Local-energy lower bounds in the triplet M = 0⁻ sector of charges −1, −1, +5 with masses 1, 1, ∞ in a plane

Particles 1, 2 and 3 have charges −1, −1, +5 and masses 1, 1, ∞, and move in a continuous plane, with 1/r potentials. The first two are identical, with spin ½. With ħ = 1,
H = p₁²/2 + p₂²/2 − 5/r₁ − 5/r₂ + 1/r₁₂,
where r₁ and r₂ are measured from particle 3.
The triplet M = 0⁻ sector has angular momentum 0, odd parity under reflection and antisymmetry in the positions of 1 and 2. It has no s orbitals, so its continuum starts at E∞ = −50/9, the 2p energy of the pair (1, 3). Bound the bottom E₁ of its spectrum from below without knowing any higher level, with gaps relative to the binding energy B = E∞ − E₁.

Bounds and the final range are rounded outwards (lower ends down, upper ends up). Gaps come from the printed numbers.

Barta's inequality. Every function of the sector is A times a function of r₁, r₂, r₁₂, with A = x₁y₂ − y₁x₂. Take φ = N exp(−S) with N = A, which needn't be normalizable. Writing ψ = φf gives ⟨H⟩ = ∫ |φ|² Σᵢ|∇ᵢf|²/(2mᵢ) + ⟨Hφ/φ⟩, so E₁ is at least the infimum of the local energy Hφ/φ = V + Σᵢ(ΔᵢS − |∇ᵢS|² + 2∇ᵢS·∇ᵢN/N)/(2mᵢ), as the kinetic energy annihilates N. The poles of the potential V cancel if S's slope in each distance is exactly that pair's reduced mass times its attraction, divided by ½ (in a plane) plus the order of N's zero where that pair meets, here 1 × 5/1.5 and −0.5 × 1/1.5. That gives S₀ = (10/3)r₁ + (10/3)r₂ − (1/3)r₁₂ and, with θᵢ the angle at particle i,
Hφ/φ = −101/9 + (10/9) cos θ₁ + (10/9) cos θ₂.
This is least on a straight line, since a stationary triangle would need all three cosines' coefficients to share a strict sign. With particle 1, 2 or 3 in the middle it is −101/9, −101/9 or −9, so E₁ ≥ −101/9. Dropping the repulsion gives −100/9, which is better. From above, 145 Hylleraas terms give E₁ ≤ −9.74877, which sets the scale B ≈ 4.193.

Cubic corrections. Take S = S₀ + P/(ℓ² + r₁² + r₂²) with ℓ = 1, where the cubic P leaves those slopes unchanged wherever two particles meet. Hφ/φ is concave in P, so the best P solves a convex problem. Its terms were dropped one at a time, always the one least missed on a sample of triangles. The table admits them in the reverse order, and gives the best bound so far:
term added | E₁ ≥ | gap/B
r₁₂² | −101/9 | 0.35
(r₁³ + r₂³) | −10.517 | 0.18
(r₁ + r₂)(r₁r₂ − r₁₂²) | −10.359 | 0.15
[r₁r₂(r₁ + r₂ − r₁₂) + r₁₂(r₁² + r₂²)/2] | −10.353 | 0.14
r₁₂³ | −10.127 | 0.090
(r₁² + r₂²) | −10.08 | 0.079
With all the terms, ℓ = 0.2 gives −10.189, ℓ = 0.5 gives −10.117 and ℓ = 4 gives −10.176.

Certificates. Clearing denominators turns Hφ/φ − E into a polynomial of degree 11, and its Bernstein coefficients are checked to be nonnegative on boxes of size and shape that cover all triangles, however large. With P's coefficients rounded, which can cost a little,
P = 0.22r₁₂² − 0.38(r₁³ + r₂³) proves E₁ ≥ −10.528;
P = 0.17r₁₂² − 0.25(r₁³ + r₂³) − 0.052(r₁ + r₂)(r₁r₂ − r₁₂²) proves E₁ ≥ −10.392;
P = 0.14(r₁² + r₂²) + 0.107r₁₂² − 0.413(r₁³ + r₂³) − 0.14r₁₂³ − 0.225(r₁ + r₂)(r₁r₂ − r₁₂²) + 0.278[r₁r₂(r₁ + r₂ − r₁₂) + r₁₂(r₁² + r₂²)/2] proves E₁ ≥ −10.08. On a few triangles, the local energy of S₀ compares as follows with that for the last P, whose three parts use the unrounded slopes:
r₁, r₂, r₁₂ | Hφ/φ for S₀ | S's three slopes | V | terms linear in S | quadratic term | Hφ/φ
0.3, 0.6, 0.3 | −11.22 | 3.34, 3.19, −0.223 | −21.67 | 22.39 | −10.74 | −10.02
0.3, 0.6, 0.6 | −9.97 | 3.34, 3.21, −0.173 | −23.3333 | 23.6967 | −10.1591 | −9.7957
0.3, 1.5, 1.2 | −11.22 | 3.37, 2.94, −0.0866 | −19.17 | 19.54 | −10.03 | −9.66
0.3, 1.5, 1.8 | −9.00 | 3.40, 2.99, −0.129 | −19.44 | 19.78 | −9.47 | −9.13
0.6, 3, 3 | −10.02 | 3.40, 2.90, −0.0898 | −9.667 | 9.848 | −9.715 | −9.534
1.2, 1.5, 0.3 | −11.22 | 3.23, 3.07, −0.247 | −4.17 | 4.64 | −10.02 | −9.55

What holds the cubic bound down at ℓ = 1. The dual optimum (uncertified) is a distribution over the triangles where Hφ/φ is least, here with r₁ ≤ r₂. Each row merges nearby triangles and shows the heaviest:
weight | r₁, r₂, r₁₂
61% | 0.69, 0.69, 1.15
25% | 0.113, 0.539, 0.426 (flat)
14% | infinitely large, as 0.21 : 1.00 : 0.79 (flat)
< 1% | all others

Higher degrees. Take S = S₀ + P/(ℓ² + r₁² + r₂²)ⁿ, with P of degree 2n + 1 and ℓ from a coarse scan:
n | coefficients | ℓ | E₁ ≥ | gap/B | seconds
1 | 6 | 1 | −10.08 | 0.079 | 0.6
2 | 23 | 0.7 | −9.7959 | 0.011 | 3
3 | 55 | 0.7 | −9.75706 | 0.0020 | 10
4 | 106 | 0.7 | −9.75027 | 3.6e-4 | 50
So −9.75027 ≤ E₁ ≤ −9.74877. The binding energy lies between 4.19321 and 4.19472.